Ising three-leg ladder, with J₁, J₂, J₃, J₄, J₅ and h

Each cell of an infinite three-leg ladder has spins a, b and c, each ±1. A prime marks a spin of the previous cell. The energy is the sum over cells of w = J₁(ab + bc) + J₂(aa′ + cc′) + J₃bb′ + J₄(ba′ + cb′) + J₅(ac′ + ca′) − h(a + b + c). Bound the least energy per cell, E₀, over all sequences, for (J₁, J₂, J₃, J₄, J₅, h) = (−1, 7, 6, 7, −3, 13), (2, 2, 2, 1, −1, 2) and (−3, 1, 2, 1, 2, 3).

A sequence is a walk v → v′ on 8 states, the last cell, and w(x) is the cost of appending x. For any function u, u(v′) − u(v) telescopes, so E₀ ≥ min [w + u(v′) − u(v)] over all steps. Any cycle's mean cost is an upper bound, and the best u reaches the minimum mean cycle.

For (−1, 7, 6, 7, −3, 13), no step is cheaper than appending +++ to −−−, so E₀ ≥ −2 − 14 − 6 − 14 + 6 − 39 = −69. Let fₖ(v) = min [w + fₖ₋₁(v′)], with f₀ = 0, be the least cost of k steps from v.

v | w(+++) | w(++−) | w(+−+) | w(+−−) | w(−++) | w(−+−) | w(−−+) | w(−−−) | f₁ | f₂ | f₃ | f₄
+++ | −13 | −7 | −9 | −7 | 7 | 13 | 7 | 9 | −13 | −60 | −87 | −120
++− | −21 | 13 | −17 | 13 | −13 | 21 | −13 | 17 | −21 | −74 | −87 | −134
+−+ | −39 | −5 | −11 | 19 | −19 | 15 | 5 | 35 | −39 | −60 | −99 | −134
+−− | −47 | 15 | −19 | 39 | −39 | 23 | −15 | 43 | −47 | −80 | −107 | −154
−++ | −35 | −41 | −3 | −13 | 13 | 7 | 41 | 31 | −41 | −62 | −115 | −128
−+− | −43 | −21 | −11 | 7 | −7 | 15 | 21 | 39 | −43 | −56 | −103 | −130
−−+ | −61 | −39 | −5 | 13 | −13 | 9 | 39 | 57 | −61 | −74 | −121 | −148
−−− | −69 | −19 | −13 | 33 | −33 | 17 | 19 | 65 | −69 | −82 | −129 | −156

Cutting the walk into free pieces of k steps gives E₀ ≥ min fₖ/k = −69, −41, −43, −39. Karp's algorithm finds the cycle (+++ +−− −++ ++− −−+), which gives E₀ ≤ −161/5, leaving gaps of 38%, 9.1%, 11%, 7.0%. Gaps are relative to the full range of the energy per cell, from the minimum to the maximum mean cycle, 486/5. Take u = min [fₖ + (161/5)k] over k = 0 to 4. Then no excess Δ = w + u(v′) − u(v) + 161/5 is negative:

v | u | Δ(+++) | Δ(++−) | Δ(+−+) | Δ(+−−) | Δ(−++) | Δ(−+−) | Δ(−−+) | Δ(−−−)
+++ | 0 | 96/5 | 78/5 | 82/5 | 0 | 104/5 | 172/5 | 52/5 | 22/5
++− | −48/5 | 104/5 | 226/5 | 18 | 148/5 | 52/5 | 52 | 0 | 22
+−+ | −34/5 | 0 | 122/5 | 106/5 | 164/5 | 8/5 | 216/5 | 76/5 | 186/5
+−− | −126/5 | 52/5 | 314/5 | 158/5 | 356/5 | 0 | 348/5 | 68/5 | 318/5
−++ | −92/5 | 78/5 | 0 | 204/5 | 62/5 | 226/5 | 234/5 | 314/5 | 224/5
−+− | −54/5 | 0 | 62/5 | 126/5 | 124/5 | 88/5 | 236/5 | 176/5 | 226/5
−−+ | −144/5 | 0 | 62/5 | 246/5 | 244/5 | 148/5 | 296/5 | 356/5 | 406/5
−−− | −184/5 | 0 | 202/5 | 246/5 | 384/5 | 88/5 | 376/5 | 296/5 | 486/5

Δ vanishes along −−+ → +++ → +−− → −++ → ++− → −−+, which repeats (+++ +−− −++ ++− −−+), so E₀ = (2J₁ − 6J₂ − 3J₃ − 6J₄ + 6J₅ − 3h)/5 = −161/5. No other cycle ties. A cheapest fault, …(+++ +−− −++ ++− −−+) +++ −−− +++ +−− −++ ++− −−+ (+++ +−− −++ ++− −−+)…, pays 22/5 on +++ → −−−. Now vary h ≥ 0 alone. As E₀ is concave, certificates at the crossings and limits (not shown) prove the whole table.

a ground state | E₀ | range
(+++ −−−) | −30 | 0 ≤ h ≤ 28/3
(+++ +−− −++ ++− −−+) | (−122 − 3h)/5 | 28/3 ≤ h ≤ 132/7
(+++ +−+) | 2 − 2h | 132/7 ≤ h ≤ 24
(+++) | 26 − 3h | h ≥ 24

For (2, 2, 2, 1, −1, 2), no step is cheaper than appending −++ to +−−, so E₀ ≥ −4 − 2 − 2 − 2 = −10.

v | w(+++) | w(++−) | w(+−+) | w(+−−) | w(−++) | w(−+−) | w(−−+) | w(−−−) | f₁ | f₂ | f₃ | f₄
+++ | 4 | 0 | −6 | −2 | 2 | −2 | 0 | 4 | −6 | −12 | −20 | −28
++− | 2 | 6 | −8 | 4 | −4 | 0 | −6 | 6 | −8 | −16 | −24 | −32
+−+ | −2 | −2 | −4 | 4 | −4 | −4 | 2 | 10 | −4 | −12 | −20 | −28
+−− | −4 | 4 | −6 | 10 | −10 | −2 | −4 | 12 | −10 | −18 | −26 | −34
−++ | 0 | −8 | −6 | −6 | 6 | −2 | 8 | 8 | −8 | −16 | −24 | −32
−+− | −2 | −2 | −8 | 0 | 0 | 0 | 2 | 10 | −8 | −12 | −20 | −28
−−+ | −6 | −10 | −4 | 0 | 0 | −4 | 10 | 14 | −10 | −18 | −26 | −34
−−− | −8 | −4 | −6 | 6 | −6 | −2 | 4 | 16 | −8 | −14 | −22 | −30

So E₀ ≥ min fₖ/k = −10, −9, −26/3, −17/2. Karp's algorithm finds the cycle (++− −−+), which gives E₀ ≤ −8, leaving gaps of 8.3%, 4.2%, 2.8%, 2.1%. Gaps are relative to the full range, 24. Take u = min [fₖ + 8k] over k = 0 to 4. Then no excess Δ = w + u(v′) − u(v) + 8 is negative:

v | u | Δ(+++) | Δ(++−) | Δ(+−+) | Δ(+−−) | Δ(−++) | Δ(−+−) | Δ(−−+) | Δ(−−−)
+++ | 0 | 12 | 8 | 2 | 4 | 10 | 6 | 6 | 12
++− | 0 | 10 | 14 | 0 | 10 | 4 | 8 | 0 | 14
+−+ | 0 | 6 | 6 | 4 | 10 | 4 | 4 | 8 | 18
+−− | −2 | 6 | 14 | 4 | 18 | 0 | 8 | 4 | 22
−++ | 0 | 8 | 0 | 2 | 0 | 14 | 6 | 14 | 16
−+− | 0 | 6 | 6 | 0 | 6 | 8 | 8 | 8 | 18
−−+ | −2 | 4 | 0 | 6 | 8 | 10 | 6 | 18 | 24
−−− | 0 | 0 | 4 | 2 | 12 | 2 | 6 | 10 | 24

Δ vanishes along −−+ → ++− → −−+, which repeats (++− −−+), so E₀ = 2J₅ − 2J₂ − J₃ = −8. The only other such cycle, (+−− −++), shares no state with it, so there is no residual entropy. Now vary h ≥ 0 alone.

a ground state | E₀ | range
(++− −−+) | −8 | 0 ≤ h ≤ 10/3
(++− +−+ −++) | (−14 − 3h)/3 | 10/3 ≤ h ≤ 14/3
(+++ +−+) | −2h | 14/3 ≤ h ≤ 10
(+++) | 10 − 3h | h ≥ 10

For (−3, 1, 2, 1, 2, 3), no step is cheaper than appending +++ to −−−, so E₀ ≥ −6 − 2 − 2 − 2 − 4 − 9 = −25.

v | w(+++) | w(++−) | w(+−+) | w(+−−) | w(−++) | w(−+−) | w(−−+) | w(−−−) | f₁ | f₂ | f₃ | f₄
+++ | −5 | −1 | 7 | −1 | 1 | 5 | 1 | −7 | −7 | −32 | −39 | −64
++− | −11 | −3 | 1 | −3 | 3 | 11 | 3 | −1 | −11 | −26 | −43 | −58
+−+ | −11 | −3 | 9 | 5 | −5 | 3 | 3 | −1 | −11 | −26 | −43 | −58
+−− | −17 | −5 | 3 | 3 | −3 | 9 | 5 | 5 | −17 | −24 | −49 | −56
−++ | −13 | −1 | 3 | 3 | −3 | 9 | 1 | 1 | −13 | −24 | −45 | −56
−+− | −19 | −3 | −3 | 1 | −1 | 15 | 3 | 7 | −19 | −26 | −51 | −58
−−+ | −19 | −3 | 5 | 9 | −9 | 7 | 3 | 7 | −19 | −26 | −51 | −58
−−− | −25 | −5 | −1 | 7 | −7 | 13 | 5 | 13 | −25 | −32 | −57 | −64

So E₀ ≥ min fₖ/k = −25, −16, −19, −16. Karp's algorithm finds the cycle (+++ −−−), which gives E₀ ≤ −16, leaving gaps of 29%, 0, 9.7%, 0. Gaps are relative to the full range, 31. Take u = min [fₖ + 16k] over k = 0 to 4. Then no excess Δ = w + u(v′) − u(v) + 16 is negative:

v | u | Δ(+++) | Δ(++−) | Δ(+−+) | Δ(+−−) | Δ(−++) | Δ(−+−) | Δ(−−+) | Δ(−−−)
+++ | 0 | 11 | 15 | 23 | 14 | 17 | 18 | 14 | 0
++− | 0 | 5 | 13 | 17 | 12 | 19 | 24 | 16 | 6
+−+ | 0 | 5 | 13 | 25 | 20 | 11 | 16 | 16 | 6
+−− | −1 | 0 | 12 | 20 | 19 | 14 | 23 | 19 | 13
−++ | 0 | 3 | 15 | 19 | 18 | 13 | 22 | 14 | 8
−+− | −3 | 0 | 16 | 16 | 19 | 18 | 31 | 19 | 17
−−+ | −3 | 0 | 16 | 24 | 27 | 10 | 23 | 19 | 17
−−− | −9 | 0 | 20 | 24 | 31 | 18 | 35 | 27 | 29

Δ vanishes along −−− → +++ → −−−, which repeats (+++ −−−), so E₀ = 2J₁ − 2J₂ − J₃ − 2J₄ − 2J₅ = −16. No other cycle ties. A cheapest fault, …(+++ −−−) +++ +++ −−− (+++ −−−)…, pays 11 on +++ → +++. Now vary h ≥ 0 alone.

a ground state | E₀ | range
(+++ −−−) | −16 | 0 ≤ h ≤ 20/3
(+++) | 4 − 3h | h ≥ 20/3